Smearing bounds for an electron gas in three bands

Point charges Z fill space on a rigid background of charge density −3/(4πr_s³), with Coulomb forces, in Hartree units. We bound the ground-state energy per particle, ε, at r_s = 0.6, 2, 15 and 50.

Species | Fixed share | Z | Principal masses | Statistics
A | 0.4 | 1 | 1, 1, 20 | Fermi, eight flavours
B | 0.2 | 1 | 2 | Fermi, two flavours
C | 0.4 | 1 | 4, 4, 20 | Fermi, two flavours

Bounds are rounded outwards (lower ones down, upper ones up) unless marked ≈, and each species' trial energy is rounded up. Gaps come from the printed numbers.

Following Lieb and Narnhofer, smear each charge over a radius R, with a share Q(y) of it within yR. By Newton's theorem that lowers the repulsion, and with the self-energies Z²α/R added the electrostatic energy is positive. Here α = (1 + ∫₀¹Q²/y² dy)/2. The background costs ZβR²/(2r_s³) more, with β = ∫₀¹y² dQ. The best R = r_s∛(Zα/β) bounds the potential energy by −cZ^(5/3)/r_s, where c = (3/2)∛(α²β).

(a) The density ∝ y(1 + 5y³)(1 − y²) has Q = (63/61)y⁴ − (42/61)y⁶ + (180/61)y⁷ − (140/61)y⁹, so Q²/y² = (3969/3721)y⁶ − (5292/3721)y⁸ + (22680/3721)y⁹ + (1764/3721)y¹⁰ − (32760/3721)y¹¹ + (32400/3721)y¹² + (11760/3721)y¹³ − (50400/3721)y¹⁴ + (19600/3721)y¹⁶. Then 2α = 1 + 567/3721 − 588/3721 + 2268/3721 + 1764/40931 − 2730/3721 + 32400/48373 + 840/3721 − 3360/3721 + 19600/63257 = 10996902/9045751, and β = 42/61 − 63/122 + 140/61 − 1260/671 = 791/1342. So ∛(α/β) = 1.010 and c ≤ 0.9025.

(b) The density ∝ y(1 + 5y)(1 − y²) has Q = (21/31)y⁴ + (84/31)y⁵ − (14/31)y⁶ − (60/31)y⁷, so Q²/y² = (441/961)y⁶ + (3528/961)y⁷ + (6468/961)y⁸ − (4872/961)y⁹ − (9884/961)y¹⁰ + (1680/961)y¹¹ + (3600/961)y¹². Then 2α = 1 + 63/961 + 441/961 + 2156/2883 − 2436/4805 − 9884/10571 + 140/961 + 3600/12493 = 2605841/2061345, and β = 14/31 + 60/31 − 21/62 − 140/93 = 101/186. So ∛(α/β) = 1.052 and c ≤ 0.9014.

(c) The density ∝ (1 + 2y²)(1 − y) has Q = (20/9)y³ − (5/3)y⁴ + (8/3)y⁵ − (20/9)y⁶, so Q²/y² = (400/81)y⁴ − (200/27)y⁵ + (395/27)y⁶ − (1520/81)y⁷ + (392/27)y⁸ − (320/27)y⁹ + (400/81)y¹⁰. Then 2α = 1 + 80/81 − 100/81 + 395/189 − 190/81 + 392/243 − 32/27 + 400/891 = 25714/18711, and β = 4/3 − 10/9 + 40/21 − 5/3 = 29/63. So ∛(α/β) = 1.143 and c ≤ 0.9019.

The uniform ball has α = β = 3/5 and c = 9/10, the best of these. Ideal Fermi seas, with the masses' geometric mean, bound the kinetic energy by (0.4 × 0.087700 + 0.2 × 0.18894 + 0.4 × 0.087700)/r_s² ≈ 0.10795/r_s². From above, fermions take the best of a Fermi sea, a polarized one and a polarized determinant of Gaussians on a bcc lattice. The species are either mixed but independent, or apart in neutral domains, and the table has each one's energy per particle.

r_s | 0.6 | 2 | 15 | 50
ε ≥, (a) | −1.205 | −0.4243 | −0.05969 | −0.01801
ε ≥, (b) | −1.203 | −0.4238 | −0.05962 | −0.01799
ε ≥, (c) | −1.204 | −0.4240 | −0.05965 | −0.01800
ε ≥, uniform balls | −1.201 | −0.4231 | −0.05953 | −0.01796
A mixed | −0.053 (sea) | −0.0904 (polarized) | −0.03052 (crystal) | −0.01098 (crystal)
B mixed | 0.079 (sea) | −0.0938 (polarized) | −0.02673 (crystal) | −0.00913 (crystal)
C mixed | −0.288 (sea) | −0.1872 (crystal) | −0.03699 (crystal) | −0.01205 (crystal)
ε ≤, mixed | −0.120 | −0.1298 | −0.03235 | −0.01103
A apart | 0.046 (sea) | −0.0805 (sea) | −0.03844 (crystal) | −0.01440 (crystal)
B apart | 0.772 (sea) | −0.0909 (sea) | −0.04149 (crystal) | −0.01491 (crystal)
C apart | −0.274 (sea) | −0.2227 (crystal) | −0.04865 (crystal) | −0.01609 (crystal)
ε ≤, apart | 0.064 | −0.1394 | −0.04313 | −0.01517
best gap/(0.9/r_s) | 72% | 63% | 27% | 16%